Exactly solvable pieces for the spin-1/2 Heisenberg model on the triakis triangular lattice with centred triangles, J = (−1/3, −1, 1/2, 1)

Spins 1/2 sit on the infinite triakis triangular lattice with centred triangles. Its 2D cell has nine sites (A, B1, B2, C1 to C6), and A(1,0) is A shifted by (1,0) cells. Each cell's 27 bonds form four symmetry classes:
class 1, J₁ = −1/3: A–A(1,0), A–A(0,1), A–A(1,−1) (making a connected net)
class 2, J₂ = −1: A–B1, A–B1(−1,0), A–B1(0,−1), A–B2, A–B2(0,−1), A–B2(1,−1) (making a connected net)
class 3, J₃ = 1/2: A–C1, A–C1(1,−1), A–C2, A–C2(0,−1), A–C3, A–C3(0,−1), A–C4(−1,0), A–C4(0,−1), A–C5, A–C5(−1,0), A–C6, A–C6(1,0) (spokes, making a connected net)
class 4, J₄ = 1: B1–C2, B1–C4, B1–C5, B2–C1, B2–C3, B2–C6(0,1) (spokes, making three-arm stars)
H = Σ J Sᵢ·Sⱼ counts each bond once, with ħ = 1. Bound the ground-state energy per site, e.

Decimal bounds are rounded outwards (lower ones down, upper ones up). Gaps and percentages come from the printed numbers.

Let cₖ be the mean of ⟨S·S⟩ over class k. The classes have 1/3, 2/3, 4/3 and 2/3 bonds per site, so e = −(1/9)c₁ − (2/3)c₂ + (2/3)c₃ + (2/3)c₄. An operator inequality on a small piece, averaged over its symmetry copies, constrains c₁, c₂, c₃ and c₄ in any state. Minimizing e under such constraints gives a lower bound. A piece's sites are numbered as listed, and a sum of spins shares its letter with its quantum number.

Single bonds allow −3/4 ≤ c₁, c₂, c₃, c₄ ≤ 1/4, so e ≥ −43/36, with the optimum c = (1/4, 1/4, −3/4, −3/4).

Stars.
(a) On the three-arm star {B1, C2, C4, C5}, K = S₂+S₃+S₄ and T = S₁+K give S₁·K = (1/2)T(T+1) − (1/2)K(K+1) − 3/8, with minimum −5/4 at (K, T) = (3/2, 1) (next −3/4 at (1/2, 0), then 1/4 at (1/2, 1)). Its three bonds of class 4 give 3c₄ ≥ −5/4, which the last optimum's −9/4 violates.
(b) On the twelve-arm star {A, C1, C2, C3, C5, C6, C2(0,−1), C3(0,−1), C4(−1,0), C4(0,−1), C5(−1,0), C6(1,0), C1(1,−1)}, K = S₂+…+S₁₃ and T = S₁+K give S₁·K = (1/2)T(T+1) − (1/2)K(K+1) − 3/8, with minimum −7/2 at (K, T) = (6, 11/2) (next −3 at (5, 9/2), then −5/2 at (4, 7/2)). Its twelve bonds of class 3 give 12c₃ ≥ −7/2, which the last optimum's −9 violates.
By c₁ ≤ 1/4, c₂ ≤ 1/4, (a) and (b), e = (1/9)(−c₁) + (2/3)(−c₂) + (2/9)(3c₄) + (1/18)(12c₃) ≥ −1/36 − 1/6 − 5/18 − 7/36 = −2/3, now at c = (1/4, 1/4, −7/24, −5/12).

Simplices.
(c) On the triangle {A, B1, C2}, T = S₁+S₂+S₃ gives S₁·S₂ + S₁·S₃ + S₂·S₃ = (1/2)T(T+1) − 9/8, with minimum −3/4 at T = 1/2 (next 3/4 at 3/2). Its bonds 1–2 (class 2), 1–3 (class 3) and 2–3 (class 4) give c₂ + c₃ + c₄ ≥ −3/4, which the last optimum's −11/24 satisfies.
They gain nothing, as c = (1/4, 1/4, −7/24, −5/12) still satisfies all 6 inequalities kept for these pieces. The others aren't listed here.

Complete multipartite pieces.
(d) On the square {A, B1, C2, C5} (opposite corners first), K = S₁+S₂, L = S₃+S₄ and T = K+L give K·L = (1/2)T(T+1) − (1/2)L(L+1) − (1/2)K(K+1), with minimum −2 at (K, L, T) = (1, 1, 0) (next −1 at (1, 1, 1)). Its bonds 1–3, 1–4 (class 3) and 2–3, 2–4 (class 4) give 2c₃ + 2c₄ ≥ −2, which the last optimum's −17/12 satisfies.
They gain nothing, as c = (1/4, 1/4, −7/24, −5/12) still satisfies all 24 inequalities kept for these pieces. The others aren't listed here.

Pieces with weighted inner bonds gain nothing, as c = (1/4, 1/4, −7/24, −5/12) still satisfies all 201 inequalities kept for these pieces, which aren't listed here.

Trial states give upper bounds.
Put C1, C2, C3, C4, C5 and C6 down and A, B1 and B2 up in every cell. Then 0 of 3, 0 of 6, 12 of 12 and 6 of 6 bonds are antiparallel, so c = (1/4, 1/4, −1/4, −1/4) and e ≤ −19/36 < −0.5277.
On each antiparallel bond of class 4, with i up and j down, now apply exp(−2iθ SˣᵢSʸⱼ), and write s = sin θ, u = cos θ. These gates commute, and a partner of spin S shortens a site's mean spin by u^(2S). Summing 2S over a site's partners gives m = 0 (A), 3 (B1, B2) and 1 (C1, C2, C3, C4, C5, C6). With g = uᵐ⁻¹, a gated bond's ⟨S·S⟩ is multiplied by gᵢgⱼ + s(gᵢ + gⱼ), and any other's by u^(2S) for each partner that its ends don't share:
  c₁ = 1/4
  c₂ = (1/4)u³
  c₃ = −(1/4)u
  c₄ = −(1/4)u² − (1/4)s − (1/4)su²
At s = 0.29, c ≈ (0.25, 0.2191, −0.2393, −0.3679) and e ≤ −0.5786.

Each row keeps the pieces above it, except in the last column. Gaps run from the exact fractions above to the −0.5786 of the gated state, relative to its magnitude.
pieces added | inequalities kept for these pieces (the strongest for each left side) | e ≥ | gap | e ≥ from these and single bonds
single bonds | 8 | −1.1945 | 106% | −1.1945
stars | 17 | −0.6667 | 15% | −0.6667
simplices | 6 | −0.6667 | 15% | −0.8612
complete multipartite pieces | 24 | −0.6667 | 15% | −0.8612
pieces with weighted inner bonds | 201 | −0.6667 | 15% | −0.7570
The last column also rests on:
  c₁ + 4c₃ + 2c₄ ≥ −9/4, from weights 2 (1–2, 1–3, 1–4) and 1 (3–4) on the tailed triangle {C1, B2, A, A(−1,1)}
  3c₂ + 2c₃ + 9c₄ ≥ −4, from weights 3 (1–2, 1–3, 1–4, 1–5) and 1 (3–4, 3–5) on the 5-site piece {B1, C4, A, C2, C5}
  for simplices, e = (1/9)(−c₁) + (4/3)(−c₂) + (2/3)(c₂ + c₃ + c₄) ≥ −1/36 − 1/3 − 1/2 = −31/36
  for complete multipartite pieces, e = (1/9)(−c₁) + (2/3)(−c₂) + (1/3)(2c₃ + 2c₄) ≥ −1/36 − 1/6 − 2/3 = −31/36
  for pieces with weighted inner bonds, e = (37/144)(−c₁) + (19/24)(−c₂) + (7/48)(c₁ + 4c₃ + 2c₄) + (1/24)(3c₂ + 2c₃ + 9c₄) ≥ −37/576 − 19/96 − 21/64 − 1/6 = −109/144
Of the inequalities kept in all rows together, 242 aren't printed above, as no bound in the table needs them.

So −0.6667 ≤ e ≤ −0.5786. The gated state leaves slack 0 in c₁ ≤ 1/4, 0.0309 in c₂ ≤ 1/4, 0.1463 in (a) and 0.6284 in (b). Multiplied by 1/9, 2/3, 2/9 and 1/18, that is 0%, 23%, 37% and 40% of the gap of 0.0881. With e ≤ −0.5786, single bonds and the lettered inequalities force c₁ ≥ −0.543; c₂ ≥ 0.117; −0.292 ≤ c₃ ≤ −0.159; −0.417 ≤ c₄ ≤ −0.284. Separable pairs have c₄ ≥ −1/4, so there are entangled bonds in class 4.